Handy–Bessis bounds for a superconducting island with Josephson energy −15 cos φ − 0.6 cos 3φ − sin 3φ

A superconducting island has H = 4n² + V in units of its charging energy e²/2C, with V = −15 cos φ − 0.6 cos 3φ − sin 3φ. The phase φ has period 2π, and n = −i d/dφ counts Cooper pairs, with no cut-off. V has a local minimum of −15.8 at φ ≈ 0.136; a local maximum of 15.8 at φ ≈ −3.01. Bound the lowest level, E₀.

Bounds, including derived ones, are rounded outwards (lower ones down, upper ones up). Widths come from the printed numbers.

The lowest state has no node, so cₜ = ∫ψ cos tφ dφ and sₜ = ∫ψ sin tφ dφ are the moments of a positive measure. For a test function h, (H − E)h = R with
  R = −4h″ + (−15 cos φ − 0.6 cos 3φ − sin 3φ − E)h.
At E = E₀, ∫Rψ dφ = 0. Taking h = cos tφ and sin tφ gives
  −0.3cₜ₊₃ − 7.5cₜ₊₁ + [4t² − E]cₜ − 7.5cₜ₋₁ − 0.3cₜ₋₃ − 0.5sₜ₊₃ + 0.5sₜ₋₃ = 0
  0.5cₜ₊₃ − 0.5cₜ₋₃ − 0.3sₜ₊₃ − 7.5sₜ₊₁ + [4t² − E]sₜ − 7.5sₜ₋₁ − 0.3sₜ₋₃ = 0
With c₀ = 1, in terms of E, c₁, s₁, c₂, s₂ and c₃,
  s₃ = −E − 15c₁ − 0.6c₃
  s₄ = (−375 + 200c₁ − 50Ec₁ + 120s₁ − 30Es₁ − 405c₂ − 241s₂)/34
  c₄ = (−225 + 120c₁ − 30Ec₁ − 200s₁ + 50Es₁ − 209c₂ + 345s₂)/34
  s₅ = (225E + 2970c₁ − 241s₁ + 800c₂ − 50Ec₂ + 480s₂ − 30Es₂ − 240c₃)/34
  c₅ = (−375E − 5834c₁ + 345s₁ + 480c₂ − 30Ec₂ − 800s₂ + 50Es₂ − 450c₃)/34

Their Toeplitz matrix must be positive. Where that fails, some h has R > 0, which the integral above forbids at E₀. At E = −10.7,
  h = 16.5 + 14 cos φ + 2 sin φ + 6 cos 2φ + cos 3φ + sin 3φ
  h″ = −14 cos φ − 2 sin φ − 24 cos 2φ − 9 cos 3φ − 9 sin 3φ
  R = 70.75 − 88.5 cos φ + 26.4 sin φ + 42.5 cos 2φ − 28.9 sin 2φ − 8.2 cos 3φ + 30.2 sin 3φ − 10.7 cos 4φ − 15.1 sin 4φ − 1.8 cos 5φ − 3 sin 5φ + 0.2 cos 6φ − 0.8 sin 6φ
R is positive, with minimum 3.3 at φ ≈ 0.0890. As h > 0 too, the local energy E + R/h exceeds E, and E₀ > −10.7 (Barta).
At E = −9,
  h = −7 − 14 cos φ − 4 cos 2φ − cos 3φ − 0.6 sin 3φ
  h″ = 14 cos φ + 16 cos 2φ + 9 cos 3φ + 5.4 sin 3φ
  R = 42.6 − 45.8 cos φ + 2 sin φ + 16.7 cos 2φ + 11.5 sin 2φ − 10.8 cos 3φ − 20 sin 3φ + 11.7 cos 4φ + 11.5 sin 4φ + 1.2 cos 5φ + 2 sin 5φ + 0.68 sin 6φ
R is positive, with minimum 1.5 at φ ≈ 0.729. Here h changes sign at φ ≈ −1.96 and 1.87. Kept only where h < 0, so that hR < 0, the test function is a trial state of energy below E, so E₀ < −9.
The table has the best bounds found as more moments are used, each with an exactly checked h. Diagonalization guides the search for E. The interval's width is relative to the first excitation energy, E₁ − E₀ ≈ 10.2.

moments up to | matrix size | E₀ | width | seconds
harmonic 4 | 5 | [−14.0, 0.1] | 1.4 | 0.03
harmonic 6 | 7 | [−10.5, −9.3] | 0.12 | 0.03
harmonic 8 | 9 | [−9.941, −9.889] | 0.0051 | 0.06
harmonic 10 | 11 | [−9.9159, −9.9143] | 1.6×10⁻⁴ | 0.08
harmonic 12 | 13 | [−9.915111, −9.915082] | 2.8×10⁻⁶ | 0.1
harmonic 14 | 15 | [−9.9150969, −9.9150964] | 4.9×10⁻⁸ | 0.2

Let E* be the lowest level for V = −15 cos φ − 0.6 cos 3φ − 0.5 sin 3φ. With test functions h,
  R = −4h″ + (−15 cos φ − 0.6 cos 3φ − 0.5 sin 3φ − E)h
  −0.3cₜ₊₃ − 7.5cₜ₊₁ + [4t² − E]cₜ − 7.5cₜ₋₁ − 0.3cₜ₋₃ − 0.25sₜ₊₃ + 0.25sₜ₋₃ = 0
  0.25cₜ₊₃ − 0.25cₜ₋₃ − 0.3sₜ₊₃ − 7.5sₜ₊₁ + [4t² − E]sₜ − 7.5sₜ₋₁ − 0.3sₜ₋₃ = 0
  s₃ = −2E − 30c₁ − 1.2c₃
  s₄ = (−750 + 400c₁ − 100Ec₁ + 480s₁ − 120Es₁ − 810c₂ − 889s₂)/61
  c₄ = (−900 + 480c₁ − 120Ec₁ − 400s₁ + 100Es₁ − 911c₂ + 690s₂)/61
At E = −10.5,
  h = 12 + 11 cos φ + 0.6 sin φ + 4 cos 2φ + cos 3φ + 0.4 sin 3φ
  h″ = −11 cos φ − 0.6 sin φ − 16 cos 2φ − 9 cos 3φ − 3.6 sin 3φ
  R = 43.1 − 51.7 cos φ + 7.7 sin φ + 12.55 cos 2φ − 10.07 sin 2φ + 9.3 cos 3φ + 12.6 sin 3φ − 10.65 cos 4φ − 5.93 sin 4φ − 1.2 cos 5φ − sin 5φ − 0.2 cos 6φ − 0.37 sin 6φ
R is positive, with minimum 1.1 at φ ≈ 0.0425. Also h > 0, so E* > −10.5.
At E = −9.3,
  h = −6.6 − 12 cos φ − 0.3 sin φ − 3 cos 2φ − cos 3φ − 0.3 sin 3φ
  h″ = 12 cos φ + 0.3 sin φ + 12 cos 2φ + 9 cos 3φ + 2.7 sin 3φ
  R = 28.995 − 37.2 cos φ − 3.24 sin φ + 25.275 cos 2φ + 7.41 sin 2φ − 18.84 cos 3φ − 10.29 sin 3φ + 11.025 cos 4φ + 5.34 sin 4φ + 0.9 cos 5φ + 0.75 sin 5φ + 0.225 cos 6φ + 0.34 sin 6φ
R is positive, with minimum 0.56 at φ ≈ 0.688. Here h changes sign at φ ≈ −2.07 and 2.18, so E* < −9.3.
Moments up to harmonic 14 put E* in [−9.9002772, −9.9002770], and E* − E₀ in [0.0148192, 0.0148199].